Relaxation rate of a birth–death process with cooperatively repressed production

A count n = 0, 1, 2, … rises by one at rate b(n) = 4n + 100/(n² + 9) (division + cooperatively repressed production) and falls by one at rate d(n) = 0.5n + 0.1n(n − 1) + 0.1n(n − 1)(n − 2) (decay + pairwise competition + three-body loss). Bound the generator's gap Δ, with no cut-off on n.

Bounds are rounded outwards (lower ones down, upper ones up), and the constant B in Hardy's inequality is rounded up. Percentages come from the printed bounds.

For any observable f, the differences f(n+1) − f(n) decay under a tridiagonal matrix whose row n is −d(n), a(n) = b(n) + d(n+1), −b(n+1). Constants drop out, so its lowest level is Δ. A positive trial vector with successive ratios v(n) gives Chen's Barta-type bound Δ ≥ inf κ(n), κ = a(n) − d(n)/v(n−1) − b(n+1)v(n).
With v = 1, κ = (3n⁶ + 5n⁵ + 20n⁴ − 35n³ − 413n² + 1280n − 2150)/[10(n² + 9)(n² + 2n + 10)], and runs −43/18, −0.992, −85/234, 41/90, 1.96, 4.22, …. Its least value is at n = 0, and gives no bound.

From π(n+1)/π(n) = b(n)/d(n+1), the equilibrium π runs 0.000020, 0.00044, 0.0051, 0.0295, 0.0926, 0.1763, 0.2247, 0.2053, 0.1413, 0.0759, 0.0328, 0.0116, 0.0034, …, with median 6. Hardy's inequality gives Δ ≥ 1/(4B), where B is the largest product of a tail's probability and the resistance Σ1/(πb) between it and the median. From the unrounded π, the largest on each side are 0.128 × 0.787 for n ≤ 4 and 0.266 × 0.334 for n ≥ 8. So Δ ≥ 1/(4 × 0.101) ≥ 2.47.

To force κ ≥ x, take p(n) = b(n+1)v(n) from the pivots p(n) = a(n) − x − b(n)d(n)/p(n−1). Long values of b, d and a are shown to five digits, but used unrounded:
n | b | d | a | p at x = 6.7, rounded down | at 6.8, up
0 | 100/9 | 0 | 209/18 | 4.911 | 4.812
1 | 14 | 0.5 | 15.2 | 7.074 | 6.946
2 | 204/13 | 1.2 | 2391/130 | 9.03 | 8.882
3 | 158/9 | 2.7 | 1042/45 | 11.2 | 11.02
4 | 20 | 5.6 | 30.5 | 13.8 | 13.54
5 | 390/17 | 10.5 | 696/17 | 16.78 | 16.36
6 | 236/9 | 18 | 4943/90 | 20.09 | 19.28
7 | 862/29 | 28.7 | 72.924 | 23.76 | 21.88
8 | 2436/73 | 43.2 | 95.470 | 28.09 | 22.79
9 | 334/9 | 62.1 | 1108/9 | 34.36 | 15.19
10 | 4460/109 | 86 | 156.42 | 47.3 | −82.04
11 | 582/13 | 115.5 | 12738/65 | – | –
As p(10) ≥ b(11), continue with v = 1. Then κ(11 + j) − 6.7 ≥ (3j⁶ + 203j⁵ + 5673j⁴ + 83673j³ + 684010j² + 2916350j + 4995500)/[10(j² + 24j + 153)(j² + 22j + 130)] ≥ 0, so Δ ≥ 6.7. The pivot −82.04 shows that a finite block has a level at or below 6.8, so Δ ≤ 6.8.

The same two tests, with x optimized:
pivots kept | tail v | Δ ≥ | Δ ≤ | width over the best upper bound | seconds
2 | 1 | none | 10.3 | – | 0.2
5 | 1 | 1.52 | 8.71 | 107% | 0.2
7 | 1 | 4.65 | 7.72 | 46% | 0.2
9 | 1 | 6.44 | 7.00 | 8.3% | 0.2
11 | 1 | 6.708 | 6.764 | 0.83% | 0.2
14 | 1 | 6.72806 | 6.72864 | 0.0086% | 0.2
16 | 1 | 6.72819 | 6.72822 | <0.001% | 0.2

So 6.72819 ≤ Δ ≤ 6.72822, a width of under 0.001% of the upper bound. Hardy reaches 37% of that bound. The test function n has ⟨b⟩/Var n ≈ 28.1/3.14, about 1.33 times that bound (uncertified).